Completing the square for a linear-plus-quartic potential in three dimensions

(a) A particle in three dimensions has H = −∇² + V with V = r⁴ + 4r (ħ²/2m = 1). E₀ is its lowest energy with angular momentum ℓ = 1. Bound E₀ from below by factorizing H, and from above by a trial state.
(b) As in (a), with V = 9r⁴ + 4r.

Bounds are rounded outwards (lower ones down, upper ones up). Gaps, and the percentages by which bounds miss, come from the rounded numbers as printed.

(a) Writing ψ = rYf(r), with Y a spherical harmonic, makes f a radial function in 5 dimensions, with ∇²f = f″ + 4f′/r and weight r⁴.

For real W(r), integrating ‖f′ + Wf‖² by parts gives H = A†A + U, with A = d/dr + W and U = V + div W − W², where div W = W′ + 4W/r (it is enough to treat f that vanish near r = 0). As A†A ≥ 0, E₀ ≥ inf U, and a number lies under U if the difference can be written with no negative term.

With W = ar, U = r⁴ − a²r² + 4r + 5a, and inf U is largest near a = 2.18. For W = 11r/5,
  div W = 11 and W² = 121r²/25
  U = r⁴ − 121r²/25 + 4r + 11
  U − 173/16 = r⁴ − 121r²/25 + 4r + 3/16 = r(r − 13/10)²(r + 13/5) + (23/100)(r − 197/230)² + 1079/57500 ≥ 0
so E₀ ≥ 173/16 > 10.812.

With W = kr² + br + a, U = (1 − k²)r⁴ − 2bkr³ − (2ak + b²)r² + (−2ab + 6k + 4)r + 5b − a² + 4a/r, and inf U is largest near a = 0.320, b = 1.27 and k = 0.536. For W = 11r²/20 + 5r/4 + 13/40,
  div W = 33r/10 + 25/4 + 13/(10r) and W² = 121r⁴/400 + 11r³/8 + 48r²/25 + 13r/16 + 169/1600
  U = 279r⁴/400 − 11r³/8 − 48r²/25 + 519r/80 + 9831/1600 + 13/(10r)
  r(U − 1129/100) = 279r⁵/400 − 11r⁴/8 − 48r³/25 + 519r²/80 − 8233r/1600 + 13/10 = (r − 2/3)²[(r − 4/3)²(279r/400 + 3823/13400) + (7569/6700)(r − 763/522)²] + 157r/43200 + 1/540 ≥ 0
so E₀ ≥ 1129/100 = 11.29.

Upper bound. The mean energy of any trial state is at least E₀. The state f = e^(−a²r²/2) has ⟨rⁿ⁺²⟩/⟨rⁿ⟩ = (n + 5)/(2a²) and ⟨r⟩ = 8/(3√π·a), and kinetic energy 5a²/2. So ⟨H⟩ = 5a²/2 + 35/(4a⁴) + 32/(3√π·a), which has a minimum near a = 1.49, and a = 3/2 gives E₀ ≤ 45/8 + 140/81 + 64/(9√π) < 11.366.

So 11.290 ≤ E₀ ≤ 11.366, a gap of 0.67% of the height above the bottom of the well. Numerically (uncertified) E₀ ≈ 11.3471. On the same scale the lower bounds 10.812 and 11.290 miss it by 4.7% and 0.50%, and the upper by 0.17%. In the numerical state, and for the last W, ⟨A†A⟩ makes up 1% of E₀ − 1129/100 and ⟨U − 1129/100⟩ the other 99%.

(b) With W = ar, U = 9r⁴ − a²r² + 4r + 5a, and inf U is largest near a = 3.79. For W = 4r,
  div W = 20 and W² = 16r²
  U = 9r⁴ − 16r² + 4r + 20
  U − 33/2 = 9r⁴ − 16r² + 4r + 7/2 = (r − 7/8)²(9r² + 63r/4 + 2033/448) + (15/112)(r − 7/16)² ≥ 0
so E₀ ≥ 33/2 = 16.5.

With W = br² + a, U = (9 − b²)r⁴ − 2abr² + (6b + 4)r − a² + 4a/r, and inf U is largest near a = 1.34 and b = 2.95. For W = 29r²/10 + 7/5,
  div W = 87r/5 + 28/(5r) and W² = 841r⁴/100 + 203r²/25 + 49/25
  U = 59r⁴/100 − 203r²/25 + 107r/5 − 49/25 + 28/(5r)
  r(U − 171/10) = 59r⁵/100 − 203r³/25 + 107r²/5 − 953r/50 + 28/5 = (r − 3/4)²[(r − 2)²(59r/100 + 112/45) + 49r²/75 + 7r/27] + 37r⁴/360 + 499r³/8640 ≥ 0
so E₀ ≥ 171/10 = 17.1.

With W = kr² + br + a, U = (9 − k²)r⁴ − 2bkr³ − (2ak + b²)r² + (−2ab + 6k + 4)r + 5b − a² + 4a/r, and inf U is largest near a = 0.417, b = 1.81 and k = 2.05. For W = 103r²/50 + 9r/5 + 21/50,
  div W = 309r/25 + 9 + 42/(25r) and W² = 10609r⁴/2500 + 927r³/125 + 6213r²/1250 + 189r/125 + 441/2500
  U = 11891r⁴/2500 − 927r³/125 − 6213r²/1250 + 1856r/125 + 22059/2500 + 42/(25r)
  r(U − 443/25) = 11891r⁵/2500 − 927r⁴/125 − 6213r³/1250 + 1856r²/125 − 22241r/2500 + 42/25 = (r − 1)²[(r − 1/2)²(11891r/2500 + 4126/625) + (1/4)(r − 1/3)² + 1283r/30000 + 41/22500] + r⁴/625 ≥ 0
so E₀ ≥ 443/25 = 17.72.

Upper bound. The state f = e^(−a²r²/2) has ⟨rⁿ⁺²⟩/⟨rⁿ⟩ = (n + 5)/(2a²) and ⟨r⟩ = 8/(3√π·a), and kinetic energy 5a²/2. So ⟨H⟩ = 5a²/2 + 315/(4a⁴) + 32/(3√π·a), which has a minimum near a = 2.05, and a = 2 gives E₀ ≤ 10 + 315/64 + 16/(3√π) < 17.931.

So 17.720 ≤ E₀ ≤ 17.931, a gap of 1.2% of the height above the bottom of the well. Numerically (uncertified) E₀ ≈ 17.8094. On the same scale the lower bounds 16.500, 17.100 and 17.720 miss it by 7.4%, 4.0% and 0.50%, and the upper by 0.68%. In the numerical state, and for the last W, ⟨A†A⟩ makes up 1% of E₀ − 443/25 and ⟨U − 443/25⟩ the other 99%.